First hole band in a continuum model of twisted bilayer WSe₂ at 1.5°, with a 5 meV bias

Take a moiré period of 12.7 nm and a mass of 0.43 mₑ, rounded so that a wave p = (h, j), in reciprocal vectors 60° apart, costs 29|p|² = 29(h² + hj + j²) meV. Summing over g = (1, 0), (−1, 1), (0, −1), and with illustrative couplings, one valley's holes see −16 Σ cos(g·r + 50°) + 2.5 in layer 1 and −16 Σ cos(g·r − 50°) − 2.5 in layer 2. Tunnelling out of layer 2 multiplies by −18 Σ exp(iq·r), over q = (−1/3, −1/3), (2/3, −1/3), (−1/3, 2/3). Bloch vector k has p = k + G + K in layer 1 and k + G − K in layer 2, with K = (1/3, 1/3). G is any reciprocal vector. With bands E₁(k) ≤ E₂(k) ≤ …, bound the first one's width W and the gap Δ = min E₂ − max E₁, and test whether the band is topological.

Bounds not marked as approximate are rounded outwards (lower ones down, upper ones up), scaled squared distances up and margins down. Percentages and bounds on W and Δ come from the printed numbers.

The potential is at least −33.4 and the tunnelling at most 54 in norm, so H ≥ 29|p|² − 87.4. Using that on the waves beyond a cutoff, in the Schur complement, gives a lower matrix to set against Ritz's. At Γ and ±K, combine each wave with its turns by 120°, which takes (1, 0) to (−1, 1), and by 240°, weighted by 1, ωᵐ and ω²ᵐ, with ω = exp(2πi/3). H conserves this rotation index m, and the waves with |p|² ≤ 1/3 give these small matrices:

k | m | layer: diagonal entry | size of coupling | lowest level ≤ | with more waves
Γ | 0 | 1: 29/3 + 2.5 − 16 cos 50° ≈ 1.882; 2: 29/3 − 2.5 − 16 cos 50° ≈ −3.118 | 36 | −36.704 | [−50.101, −50.100]
Γ | 1 | 1: 29/3 + 2.5 − 16 cos 170° ≈ 27.9236; 2: 29/3 − 2.5 − 16 cos 170° ≈ 22.9236 | 18 | 7.251 | [−20.260, −20.259]
Γ | 2 | 1: 29/3 + 2.5 − 16 cos 290° ≈ 6.694; 2: 29/3 − 2.5 − 16 cos 290° ≈ 1.694 | 18 | −13.978 | [−22.681, −22.680]
K | 0 | 1: 29/3 + 2.5 − 16 cos 50° ≈ 1.882; 2: −2.5 | 18√3 | −31.562 | [−50.491, −50.490]
K | 1 | 1: 29/3 + 2.5 − 16 cos 290° ≈ 6.6943 | – | 6.695 | [−19.233, −19.232]
K | 2 | 1: 29/3 + 2.5 − 16 cos 170° ≈ 27.924 | – | 27.924 | [−18.498, −18.497]
−K | 0 | 1: 2.5; 2: 29/3 − 2.5 − 16 cos 50° ≈ −3.118 | 18√3 | −31.612 | [−50.427, −50.426]
−K | 1 | 2: 29/3 − 2.5 − 16 cos 290° ≈ 1.6943 | – | 1.695 | [−20.105, −20.104]
−K | 2 | 2: 29/3 − 2.5 − 16 cos 170° ≈ 22.924 | – | 22.924 | [−18.745, −18.744]

In the whole zone |k| ≤ 1/√3, and one lower matrix serves for all levels below −18 if the omitted waves lie higher:

waves | omitted waves at least | upper − lower for E₁ and E₂ at the corners
24 | 29(√(13/3) − 1/√3)² − 87.4 ≈ −22 | no bound
42 | 29(√(19/3) − 1/√3)² − 87.4 ≈ 22 | up to about 1.6
72 | 29(√(31/3) − 1/√3)² − 87.4 ≈ 114 | up to about 0.013
108 | 29(√(49/3) − 1/√3)² − 87.4 ≈ 261 | up to about 8.3×10⁻⁵

The rotations and a mirror with complex conjugation leave 1/6 of the zone, a triangle with corners Γ = (0, 0), K′ = (2/3, −1/3) and K = (1/3, 1/3) (K′ is equivalent to −K). Cut it into cells, and let μ ≤ E₁ be the lower matrix's least eigenvalue. For any point c, μ − 29|k − c|² is concave in k, so its least value at the corners bounds the whole cell. With rounded entries, four triangles give E₁ ≥ −52.232:

corners | μ there | c | 29 × squared distance to c | least difference
Γ, (1/3, −1/6), (1/6, 1/6) | −50.101, −50.292, −50.314 | (0.18, 0) | 0.940, 0.747, 0.747 | −51.061
(1/6, 1/6), (1/3, −1/6), K | −50.314, −50.292, −50.491 | (0.33, 0.09) | 0.581, 1.886, 1.741 | −52.232
(1/3, −1/6), (1/2, 0), K | −50.292, −50.420, −50.491 | (0.33, 0.09) | 1.886, 0.630, 1.741 | −52.232
(1/3, −1/6), K′, (1/2, 0) | −50.292, −50.427, −50.420 | (0.51, −0.17) | 0.889, 0.744, 0.792 | −51.212

From above, freeze each cell's lowest state at its centre. Its energy is convex in k, so the corners prove E₁ ≤ −48.326:

corners | frozen state's energy there
Γ, (1/3, −1/6), (1/6, 1/6) | −49.230, −49.443, −49.457
(1/6, 1/6), (1/3, −1/6), K | −50.047, −48.326, −48.702
(1/3, −1/6), (1/2, 0), K | −48.395, −50.169, −48.636
(1/3, −1/6), K′, (1/2, 0) | −49.528, −49.643, −49.605

E₂ is bounded from below like E₁, after adding to the lower matrix a large multiple of the projector on the centre's lowest state, which has rank one. Conversely, E₁ ≤ −50.49053 at K, E₁ ≥ −50.10099 at Γ and E₂ ≤ −22.68000 at Γ, so Δ ≤ 27.42099 and W ≥ 0.38954. The slack is the distance to that, as a share of it. Now bisect the worst cell repeatedly, each half keeping its parent's bound if that is better. Here the corner values and distances aren't rounded.

triangles, at most | min E₁ ≥ | max E₁ ≤ | min E₂ ≥ | W ≤ | slack | time
4 | −52.205 | −48.326 | −23.848 | 3.879 | 896% | 0.3 s
16 | −50.896 | −49.655 | −22.681 | 1.241 | 219% | 1.4 s
64 | −50.516 | −50.094 | −22.681 | 0.422 | 8.3% | 4.0 s
256 | −50.49055 | −50.10097 | −22.68045 | 0.38958 | 0.010% | 13 s

So 0.38954 ≤ W ≤ 0.38958 and 27.42052 ≤ Δ ≤ 27.42099 meV. The band is isolated, with Δ/W ≥ 70, and has m = 0, 0 and 0 at Γ, K and −K. Up to sign, their sum is the Chern number modulo 3, so that is a multiple of 3, perhaps zero.

As the tunnelling varies from its 18 meV, these are the lowest state's m and the least margin by which it lies below the next:

tunnelling | Γ | K | −K
2 | 0, by 9.1 | 0, by 11 | 0, by 8.7
5 | 0, by 13 | 0, by 20 | 0, by 15
12 | 0, by 22 | 0, by 27 | 0, by 25
30 | 0, by 34 | 0, by 36 | 0, by 36